Two bosons on a ring with a barrier

Two bosons (ħ = m = 1) move in the continuum on a ring of circumference 12, with −6 ≤ x ≤ 6, in the potential v(x) = 2χ[−0.25, 0.25], where χ is 1 on its interval and 0 elsewhere. They have the Gaussian repulsion w(r) = 0.5 exp(−r²) along the chord r = (12/π)|sin(πΔx/12)|. E is the lowest level without flux. What does a flux Φ of half a quantum do?

Bounds, including those on one-particle levels, are rounded outwards (lower ones down, upper ones up). Tabulated gaps come from the printed numbers.

The lowest one-particle levels are:
Φ | orbital | free wavenumber | energy to first order in v | certified at least
0 | 1 | 0 | 0 + 0.0833 | 0.0264
0 | 2, 3 | ±(1/6)π | 0.1371 + 0.0833 ± 0.0824 | 0.1379, 0.2428
0 | 4, 5 | ±(1/3)π | 0.5483 + 0.0833 ± 0.0796 | 0.5517, 0.6927
½ | 1, 2 | ±(1/12)π | 0.0343 + 0.0833 ± 0.0831 | 0.0344, 0.1067
Dropping w gives E ≥ 2 × 0.0264 = 0.0528.

A preliminary trial state gives E ≤ 0.12. Bazley's inequality w ≥ P[P(w + c)⁻¹P]⁻¹P − c holds for any projection P and shift c > 0. If P keeps the orbital products with energy under the cutoff 0.12 + c, all others stay at or above 0.12, and a finite matrix gives the bound. For the orbitals (1,1) alone, ⟨w⟩ ≈ 0.098 would become 1/7.456 − 0.1 ≈ 0.034 at c = 0.1. The cutoff 0.22 keeps (1,1) and (1,2), where 1/(w + 0.1) ≈ [[7.456, 0], [0, 6.225]]. From unrounded entries and orbital energies, H becomes [[0.087, 0], [0, 0.225]], which gives 0.087. The final trial state's main configurations in the first eight orbitals have these uncertified weights.
orbitals | energy | in that matrix's lowest state | in the final trial state
(1,1) | 2 × 0.0264 = 0.0528 | 1.0000 | 0.9009
(2,2) | 2 × 0.1379 = 0.2758 | left out | 0.0610
(1,3) | 0.0264 + 0.2428 = 0.2692 | left out | 0.0260
(3,3) | 2 × 0.2428 = 0.4856 | left out | 0.0088
(2,4) | 0.1379 + 0.5517 = 0.6896 | left out | 0.0011
(4,4) | 2 × 0.5517 = 1.1034 | left out | 0.0010
(3,5) | 0.2428 + 0.6927 = 0.9355 | left out | 0.0005
all others | – | under 0.0005 | 0.0007

Rayleigh–Ritz gives upper bounds, and gaps are relative to w's effect, 0.0600.
c | cutoff | states | lower | upper | gap | time
0.1 | 0.22 | 2 | 0.087 | 0.151 | 107% | 40 ms
0.3 | 0.42 | 5 | 0.104 | 0.121 | 28% | 40 ms
1 | 1.12 | 13 | 0.1117 | 0.1141 | 4.0% | 40 ms
3 | 3.12 | 38 | 0.11272 | 0.11290 | 0.30% | 40 ms
10 | 10.12 | 119 | 0.112773 | 0.112785 | 0.020% | 60 ms
At the fixed cutoff 3.12, c = 0.15 gives 0.110939, c = 1.5 gives 0.112578, c = 3 gives 0.112724 and c = 3.3 gives only the omitted states' 3.12 − 3.3 = −0.18. Altogether 0.112773 ≤ E ≤ 0.112785. Even without w, the enclosures of the orbital energies would leave a gap of 6.9×10⁻⁶.

The same method encloses the other state.
state | bound without w | main orbitals and weight | lower | upper | minus E
lowest level at Φ = ½ | 0.0688 | (1,1), 85% | 0.1356439 | 0.1356471 | [0.0228589, 0.0228741]
The flux raises the ground state by between 0.0228589 and 0.0228741.

Other repulsions give:
w | ground state at Φ = 0 | at Φ = ½ | shift
0.05 exp(−r²) | [0.06229, 0.06231] | [0.07948, 0.07949] | [0.01717, 0.01720]
0.125 exp(−r²) | [0.07451, 0.07453] | [0.09330, 0.09332] | [0.01877, 0.01881]
0.25 exp(−r²) | [0.09087, 0.09089] | [0.11171, 0.11172] | [0.02082, 0.02085]
0.75 exp(−r²) | [0.12602, 0.12604] | [0.14943, 0.14945] | [0.02339, 0.02343]